Replacing the long-range repulsion in a C₁₂H₁₂ hydrocarbon with one hexagon by a short-range lower bound

The molecule is C₁₂H₁₂, with the SMILES C=CC(C=C)=C1C=CC(=C)C=C1. Its 12 carbons, numbered in that order, have one π orbital each, and the 12 bonds are 1–2–3–4–5, 6–7–8–9–10, 11–12, 3–6, 6–12 and 9–11. The Hamiltonian is H = −t Σ hᵢⱼ + U Σ nᵢ↑nᵢ↓ + Σ Vᵢⱼ(nᵢ − 1)(nⱼ − 1), where hᵢⱼ = Σσ (c†ᵢσ cⱼσ + h.c.) hops along a bond. Here t = 2.4 eV and U = 11.13 eV. The geometry is idealized as flat, with bonds of 1.4 Å, regular rings, radial bonds from the rings and 120° angles in the chains; 1–2–3–6, 6–3–4–5 and 2–3–6–7 are trans. The last sum has each pair of atoms once. At r Å apart, Vᵢⱼ is the Mataga–Nishimoto form U/(1 + Ur/14.4) rounded to 0.01 eV, which at the shortest distances gives 5.35 eV at 1.40 Å, 3.87 eV at 2.425 Å and 3.52 eV at 2.80 Å.

E₀ is the lowest energy of this finite Pariser–Parr–Pople model with 12 π electrons. How much of the repulsion can a short-range model keep, while staying below it as an operator?

Bounds are rounded outwards (lower ones down, upper ones up), and the uniform repulsion W is rounded down. Errors come from the printed numbers.

Up to one-body terms the repulsion is ½Σᵢⱼ Vᵢⱼnᵢnⱼ, with Vᵢᵢ = U. Some of its rows are:
atom 1: 11.13, 5.35, 3.87, 3.52, 3.87, 2.88, 2.34, 1.95, 1.87, 1.58, 2.09, 2.62
atom 2: 5.35, 11.13, 5.35, 3.87, 3.52, 3.87, 2.88, 2.34, 2.27, 1.87, 2.62, 3.52
atom 3: 3.87, 5.35, 11.13, 5.35, 3.87, 5.35, 3.87, 2.88, 2.62, 2.09, 2.88, 3.87
atom 6: 2.88, 3.87, 5.35, 3.87, 2.88, 11.13, 5.35, 3.87, 3.52, 2.62, 3.87, 5.35
atom 7: 2.34, 2.88, 3.87, 3.52, 2.62, 5.35, 11.13, 5.35, 3.87, 2.88, 3.52, 3.87
atom 8: 1.95, 2.34, 2.88, 2.62, 2.09, 3.87, 5.35, 11.13, 5.35, 3.87, 3.87, 3.52

Put xᵢ = nᵢ − 1, so that Σxᵢ = 0; all eigenvalues below are on such neutral vectors. If V − W is positive semidefinite on them, dropping ½x·(V − W)x can only lower the energy. This is Onsager's argument, and it leaves the repulsion W and a one-body potential. The simpler model's ground state, tried in the full H, also gives an upper bound. A uniform on-site W can be as large as V's least eigenvalue, 4.492 eV, whose charge pattern is (0.07, −0.22, 0.43, −0.22, 0.07, −0.52, 0.33, −0.26, 0.30, −0.07, −0.26, 0.33). With W = 4.49 eV, the dropped term's mean in H's numerical ground state is spread over V's eigenvectors as follows.

eigenvalue v | ⟨x²⟩ along it | ½(v − 4.49)⟨x²⟩
4.492 | 0.5790 | 0.001
4.777 | 0.5060 | 0.073
5.263 | 0.4401 | 0.170
5.300 | 0.4765 | 0.193
5.525 | 0.4667 | 0.242
6.248 | 0.3554 | 0.312
7.334 | 0.2475 | 0.352
8.440 | 0.1091 | 0.215
9.775 | 0.1104 | 0.292
10.463 | 0.1527 | 0.456
17.441 | 0.0449 | 0.291

A small semidefinite program then chooses, for each of three ranges, a W that is positive semidefinite on neutral vectors and makes that mean nearly least, and V − W ⪰ 0 is checked exactly after rounding. The table has one entry of each symmetry class where some W isn't 0.

atom or pair | V | W on-site | W up to one bond | W up to two bonds
1 | 11.13 | 5.94 | 7.16 | 7.10
2 | 11.13 | 4.66 | 6.76 | 7.04
3 | 11.13 | 4.21 | 5.95 | 6.91
6 | 11.13 | 4.15 | 5.63 | 6.72
7 | 11.13 | 4.41 | 6.31 | 5.97
8 | 11.13 | 5.29 | 6.88 | 8.40
9 | 11.13 | 3.55 | 5.32 | 7.77
10 | 11.13 | 7.50 | 6.43 | 9.52
1–2 | 5.35 | 0 | 1.63 | 1.54
2–3 | 5.35 | 0 | 0.80 | 1.45
3–6 | 5.35 | 0 | 0.77 | 1.43
6–7 | 5.35 | 0 | 0.64 | 0.83
7–8 | 5.35 | 0 | 1.32 | 1.56
8–9 | 5.35 | 0 | 0.75 | 2.48
9–10 | 5.35 | 0 | 0.28 | 3.00
1–3 | 3.87 | 0 | 0 | 0.28
2–4 | 3.87 | 0 | 0 | 0.45
2–6 | 3.87 | 0 | 0 | 0.44
3–7 | 3.87 | 0 | 0 | 0.12
6–8 | 3.87 | 0 | 0 | 0.41
7–9 | 3.87 | 0 | 0 | 0.03
7–12 | 3.87 | 0 | 0 | −0.67
8–10 | 3.87 | 0 | 0 | 1.88
8–11 | 3.87 | 0 | 0 | 1.28

Each interacting model's energy is certified by Barta's inequality in Lieb's cone of spin-reflection-positive states, in about 3.9 s. The best determinant found, which breaks spin symmetry with |n↑ − n↓| up to 0.79, gives −19.309 eV, which is 2.400 eV above the last row's upper bound. Errors are measured from that bound, as shares of this correlation energy.

W | largest eigenvalue of V − W | dropped term's mean in H's state | Σ⟨nᵢ↑nᵢ↓⟩ in the simpler model | E₀ ≥ | E₀ ≤ | lower bound's error
none (Hartree) | 17.44 | 10.427 | 3.00 | −36.016 | −17.241 | 596%
uniform on-site | 12.95 | 2.597 | 2.06 | −24.685 | −21.225 | 124%
on-site | 12.35 | 1.975 | 1.96 | −23.957 | −21.380 | 94%
up to one bond | 9.39 | 0.902 | 1.86 | −22.689 | −21.616 | 41%
up to two bonds | 6.21 | 0.462 | 1.80 | −22.195 | −21.683 | 20%
all of V | 0.00 | 0.000 | 1.74 | −21.710 | −21.709 | –

Cutting V off in the fluctuations x, while keeping the one-body potential, isn't safe. Taking U alone or U and the bonds' Vᵢⱼ as W leaves least eigenvalues of −6.64 and −8.35 eV in V − W, and gives energies of about −14.819 and −21.978 eV, the first of which is above E₀.